Six protons and seven neutrons in the 0f7/2 shell with pairing and a quadrupole force: bounds on the lowest I = 13/2, T = 1/2 level

Six protons and seven neutrons occupy one j = 7/2 orbit, a finite basis of 16 states, as in the simplest model of ⁵³Fe on a ⁴⁰Ca core. In MeV,
H = −1.5 n₀ − 0.81 n₁ − 0.47 n₂ − 0.05 n₃ + 0.33 n₄ + 0.52 n₅ + 0.33 n₆ − 0.47 n₇,
where n_J counts the pairs of angular momentum J = 0, …, 7 (isospin 1 for even J, 0 for odd). The pair energies are those of a quadrupole–quadrupole attraction, rounded, with a further 0.5 MeV of attraction for J = 0. Bound E, the lowest of the two levels with total spin I = 13/2 and isospin T = 1/2.

Bounds are rounded outwards (lower ones down, upper ones up), and the certificate's collected terms down. Gaps and percentages come from the printed numbers.

⟨H⟩ depends only on the mean n_J ≥ 0, so minimizing it under any conditions that every state obeys bounds E from below. There are 13·12/2 = 78 pairs, so E ≥ 78·(−1.5) = −117. Written as a sum over pairs, T² fixes Y = n₀ + n₂ + n₄ + n₆ at T(T + 1)/2 + 3·13·11/8 = 54. Likewise I² fixes X = 2 n₁ + 6 n₂ + 12 n₃ + 20 n₄ + 30 n₅ + 42 n₆ + 56 n₇ at I(I + 1) + 13·11·j(j + 1) = 195/4 + 9009/4 = 2301. These sum rules give −50.59, at n₀ = 437/14, n₆ = 319/14 and n₇ = 24.

The square of the rank-k multipole operator (k = 2, …, 7) can't be negative. Recoupled into pairs, it is G_k = 13 + 2 Σ R_k(J) n_J ≥ 0, with R_k(J) = −8(−1)^J{7/2 7/2 J; 7/2 7/2 k} (a 6j symbol). The isovector one (k ≥ 1) is G′_k = 39 + 2 (Σ_(J even) − 3 Σ_(J odd)) R_k(J) n_J ≥ 0. The three holes form pairs too. In a channel of w = 2J + 1 (singlet) or 3(2J + 1) (triplet) states, reordering the operators counts h_J = n_J + w(1 − 2·13/16) ≥ 0 of them, so n₀ ≥ 15/8, n₁ ≥ 15/8, n₂ ≥ 75/8, n₃ ≥ 35/8, n₄ ≥ 135/8, n₅ ≥ 55/8, n₆ ≥ 195/8 and n₇ ≥ 75/8. The SO(5) quasi-spin Casimir gives n₀ = [(13 − v)(9 − v)/4 + t(t + 1) − 3/4]/8 at seniority v and reduced isospin t. State counting allows (v, t) = (3, 1/2), so n₀ = 15/8.

Of these 22 inequalities the minimum violates 14. Each step imposes the violated one that raises the bound most. Only the closest runners-up are named, and bounds come from the unrounded minima.
1. Imposing n₀ ≤ 15/8 gives E ≥ −24.28, at n₀ = 15/8, n₂ ≈ 34.23, n₆ = 859/48 and n₇ = 24. In its place, G′₃ (which was −77) would give −25.58, G₃ (which was −63) would give −25.67 and G₇ (which was −50) would give −26.39.
2. Imposing n₅ ≥ 55/8 gives E ≥ −13.50, at n₀ = 15/8, n₂ ≈ 29.26, n₅ = 55/8, n₆ = 823/36 and n₇ = 137/8. In its place, n₄ ≥ 135/8 would give −16.03, G₄ (which was −15) would give −16.25 and G′₁ (which was −120) would give −16.74.
3. Imposing n₄ ≥ 135/8 gives E ≥ −5.25, at n₀ = 15/8, n₂ ≈ 18.95, n₄ = 135/8, n₅ = 55/8, n₆ ≈ 16.30 and n₇ = 137/8. In its place, G′₄ (which was −18) would give −5.40.
4. Imposing n₃ ≥ 35/8 gives E ≥ 0.86, at n₀ = 15/8, n₂ = 653/48, n₃ = 35/8, n₄ = 135/8, n₅ = 55/8, n₆ ≈ 21.65 and n₇ = 51/4. In its place, G₆ (which was −6.2) would give −0.38.
5. G′₁ = 39 − (126 n₀ − 354 n₁ + 102 n₂ − 234 n₃ + 46 n₄ − 18 n₅ − 42 n₆ + 294 n₇)/63 is −26 there. Imposing G′₁ ≥ 0 gives E ≥ 2.49, at n₀ = 15/8, n₁ ≈ 1.8924, n₂ = 689/64, n₃ = 35/8, n₄ = 135/8, n₅ = 55/8, n₆ ≈ 24.4844 and n₇ ≈ 10.8576. In its place, n₁ ≥ 15/8 would give 2.48.
Now all 22 hold. For a certificate, subtract the conditions with rounded multipliers, collect terms, and give all 78 pairs the lowest coefficient:
H ≥ H − 0.89667 (15/8 − n₀) − 1.1537 h₅ − 0.48889 h₄ − 0.69704 h₃ − 0.062708 G′₁ − 0.72093 (Y − 54) − 0.018241 (X − 2301)
≥ 96.0071 − 1.1989 n₀ − 1.1989 n₁ − 1.1989 n₂ − 1.1989 n₃ − 1.1989 n₄ − 1.1989 n₅ − 1.1989 n₆ − 1.1989 n₇
≥ 96.0071 − 78·1.1989 ≥ 2.49.
Leaving out one group at a time, the linear program falls to 0.13 without the hole pairs, to 1.42 without seniority and to 2.48 without the G′_k, and can spare the even-rank G_k or the odd-rank G_k.

Trial states in this sector bound E from above. The best I = 13/2, T = 1/2 vector in 6 determinants (30 ms), with n_J ≈ 1.88, 1.88, 9.38, 4.95, 18.01, 6.90, 24.74, 10.27, gives E ≤ 3.89. (A state of greatest G₂ does as well, to two decimals.) The best vector's excess of 1.40 MeV over 2.49 comes from the certificate's terms (multiplier times value in the unrounded state), led by 0.48889·1.14 for h₄ (40%), 0.69704·0.573 for h₃ (29%), 0.062708·6.36 for G′₁ (28%) and 1.1537·0.0298 for h₅ (2%). The other 1% is rounding.

For O of the form a†a†a† (T1) or a†a†a (T2), the three-body terms of O†O + OO† ≥ 0 cancel, which leaves 37 matrix conditions on the n_J, of size ≤ 8. Step 5 violates three, above all T2 at rank 5/2 and isospin 3/2. That one implies −25 n₀ + 120 n₁ − 18 n₂ + 85 n₃ + 10 n₅ + 32 n₆ − 112 n₇ ≥ 0, where step 5 has −5.5, and this cut alone gives 2.51. With all 37, a minimum (uncertified) has n_J ≈ 1.88, 2.00, 10.61, 4.38, 16.88, 6.88, 24.64, 10.75.
conditions | E ≥ | gap | time
sum rules | −50.59 | 2697% | <1 ms
linear program | 2.49 | 69% | 3 ms
+ T1 | 2.49 | 69% | 30 ms
+ T2 | 2.58 | 65% | 60 ms
Gaps to the upper bound are shares of the 2.02 MeV spread of the pair energies. So 2.58 ≤ E ≤ 3.89 MeV, with the lower bound from the T2 row, whose own certificate isn't printed.

Adding ⟨H⟩ ≤ 3.89 and extremizing each n_J encloses its mean in the true lowest state.
J | linear program | + T1, T2
0 | 1.87 to 1.88 | 1.87 to 1.88
1 | 1.87 to 2.82 | 1.87 to 2.72
2 | 9.37 to 10.77 | 9.37 to 10.63
3 | 4.37 to 5.39 | 4.37 to 5.39
4 | 16.87 to 18.38 | 16.87 to 18.38
5 | 6.87 to 7.78 | 6.87 to 7.78
6 | 24.37 to 25.88 | 24.37 to 25.88
7 | 9.66 to 10.86 | 9.68 to 10.76